Keeping one direction of a positive remainder for a three-term power-law potential in three dimensions

(a) A particle in three dimensions has H = −∇² + V with V = 2r² + 16/r + 10/r² (ħ²/2m = 1). E₀ is its lowest energy with angular momentum ℓ = 1. Compare V with a solvable potential, then improve that bound by the Cauchy–Schwarz inequality.
(b) As in (a), with V = 2r² + 16/r + 14/r² and ℓ = 2.

Bounds are rounded outwards (lower ones down, upper ones up). Percentages come from the rounded numbers as printed.

(a) Writing ψ = rYf(r), with Y a spherical harmonic, makes f a radial function in 5 dimensions, with ∇²f = f″ + 4f′/r and weight r⁴.

With the Kratzer potential V₀ = 10/r² − 16/r, H₀ has levels eₙ = −64/(n + 4)². It has φ = r² e^(−2r) at energy e₀ = −4 and a gap Δ = 36/25 above it. The remainder P = V − V₀ − 24 is nonnegative,
  r(V − V₀ − 24) = 2r³ − 24r + 32 = (r − 2)²(2r + 8) ≥ 0
and dropping it gives E₀ ≥ −4 + 24 = 20.

Keep instead P ≥ |Pφ⟩⟨Pφ|/⟨P⟩ and H₀ ≥ e₀ + Δ(1 − |φ⟩⟨φ|). Their sum exceeds e₀ by at least the lower eigenvalue δ of a 2 × 2 matrix on the span of φ and Pφ, with trace Δ + ⟨P²⟩/⟨P⟩ and determinant Δ⟨P⟩. Averaging over the normalized φ², ⟨rⁿ⁺¹⟩/⟨rⁿ⟩ = (n + 9)/4, so ⟨1/r²⟩ = 2/7, ⟨1/r⟩ = 1/2, ⟨r⟩ = 9/4, ⟨r²⟩ = 45/8 and ⟨r⁴⟩ = 1485/32. Then
  ⟨P⟩ = ⟨2r² − 24 + 32/r⟩ = 45/4 − 24 + 16 = 13/4
  ⟨P²⟩ = ⟨4r⁴ − 96r² + 128r + 576 − 1536/r + 1024/r²⟩ = 1485/8 − 540 + 288 + 576 − 768 + 2048/7 = 1915/56
  trace = 36/25 + (1915/56)/(13/4) = 54427/4550 and determinant = 117/25
so E₀ ≥ 20 + δ = 20 + 54427/9100 − √((54427/9100)² − 117/25) > 20.404. From above, φ itself gives E₀ ≤ 20 + 13/4 = 93/4 = 23.25.

Take f = (1 − r/4)φ with φ = r⁷ e^(−4r), so that f′/φ = r − 6 + 7/r. Averaging over the normalized φ², ⟨rⁿ⁺¹⟩/⟨rⁿ⟩ = (n + 19)/8, so ⟨1/r²⟩ = 32/153, ⟨1/r⟩ = 4/9, ⟨r⟩ = 19/8, ⟨r²⟩ = 95/16, ⟨r³⟩ = 1995/128 and ⟨r⁴⟩ = 21945/512. Then
  norm = ⟨r²/16 − r/2 + 1⟩ = 95/256 − 19/16 + 1 = 47/256
  kinetic = ⟨r² − 12r + 50 − 84/r + 49/r²⟩ = 95/16 − 57/2 + 50 − 112/3 + 1568/153 = 863/2448
  potential = ⟨r⁴/8 − r³ + 2r² + r − 59/8 + 11/r + 10/r²⟩ = 21945/4096 − 1995/128 + 95/8 + 19/8 − 59/8 + 44/9 + 320/153 = 757691/208896
and E₀ ≤ (863/2448 + 757691/208896)/(47/256) < 21.677.

So 20.404 ≤ E₀ ≤ 21.677, a gap of 39% of the height above the bottom of the well (3.24). Numerically (uncertified) E₀ ≈ 21.6508. On the same scale the lower bounds 20.000 and 20.404 miss it by 51% and 38%, and the upper bounds 23.250 and 21.677 by 49% and 0.81%. The projection recovers 24% of what dropping P lost. Temple's inequality can't use this φ and this gap, because ⟨P⟩ ≥ Δ.

(b) Writing ψ = r²Yf(r), with Y a spherical harmonic, makes f a radial function in 7 dimensions, with ∇²f = f″ + 6f′/r and weight r⁶.

With the Kratzer potential V₀ = 14/r² − 20/r, H₀ has levels eₙ = −100/(n + 5)². It has φ = r² e^(−2r) at energy e₀ = −4 and a gap Δ = 11/9 above it. The remainder P = V − V₀ − 207/8 is nonnegative,
  r(V − V₀ − 207/8) = 2r³ − 207r/8 + 36 = 2r(r − 9/4)² + 9(r − 2)² ≥ 0
and dropping it gives E₀ ≥ −4 + 207/8 = 175/8.

Averaging over the normalized φ², ⟨rⁿ⁺¹⟩/⟨rⁿ⟩ = (n + 11)/4, so ⟨1/r²⟩ = 8/45, ⟨1/r⟩ = 2/5, ⟨r⟩ = 11/4, ⟨r²⟩ = 33/4 and ⟨r⁴⟩ = 3003/32. Then
  ⟨P⟩ = ⟨2r² − 207/8 + 36/r⟩ = 33/2 − 207/8 + 72/5 = 201/40
  ⟨P²⟩ = ⟨4r⁴ − 207r²/2 + 144r + 42849/64 − 1863/r + 1296/r²⟩ = 3003/8 − 6831/8 + 396 + 42849/64 − 3726/5 + 1152/5 = 23109/320
  trace = 11/9 + (23109/320)/(201/40) = 75223/4824 and determinant = 737/120
so E₀ ≥ 175/8 + δ = 175/8 + 75223/9648 − √((75223/9648)² − 737/120) > 22.279. From above, φ itself gives E₀ ≤ 175/8 + 201/40 = 269/10 = 26.9.

Take f = (1 − r/6)φ with φ = r⁸ e^(−5r), so that f′/φ = 5r/6 − 13/2 + 8/r. Averaging over the normalized φ², ⟨rⁿ⁺¹⟩/⟨rⁿ⟩ = (n + 23)/10, so ⟨1/r²⟩ = 50/231, ⟨1/r⟩ = 5/11, ⟨r⟩ = 23/10, ⟨r²⟩ = 138/25, ⟨r³⟩ = 69/5 and ⟨r⁴⟩ = 897/25. Then
  norm = ⟨r²/36 − r/3 + 1⟩ = 23/150 − 23/30 + 1 = 29/75
  kinetic = ⟨25r²/36 − 65r/6 + 667/12 − 104/r + 64/r²⟩ = 23/6 − 299/12 + 667/12 − 520/11 + 3200/231 = 499/462
  potential = ⟨r⁴/18 − 2r³/3 + 2r² + 4r/9 − 89/18 + 34/(3r) + 14/r²⟩ = 299/150 − 46/5 + 276/25 + 46/45 − 89/18 + 170/33 + 100/33 = 4006/495
and E₀ ≤ (499/462 + 4006/495)/(29/75) = 28895/1218 < 23.724.

So 22.279 ≤ E₀ ≤ 23.724, a gap of 34% of the height above the bottom of the well (4.20). Numerically (uncertified) E₀ ≈ 23.6892. On the same scale the lower bounds 21.875 and 22.279 miss it by 43% and 34%, and the upper bounds 26.900 and 23.724 by 76% and 0.83%. The projection recovers 22% of what dropping P lost. Temple's inequality can't use this φ and this gap, because ⟨P⟩ ≥ Δ.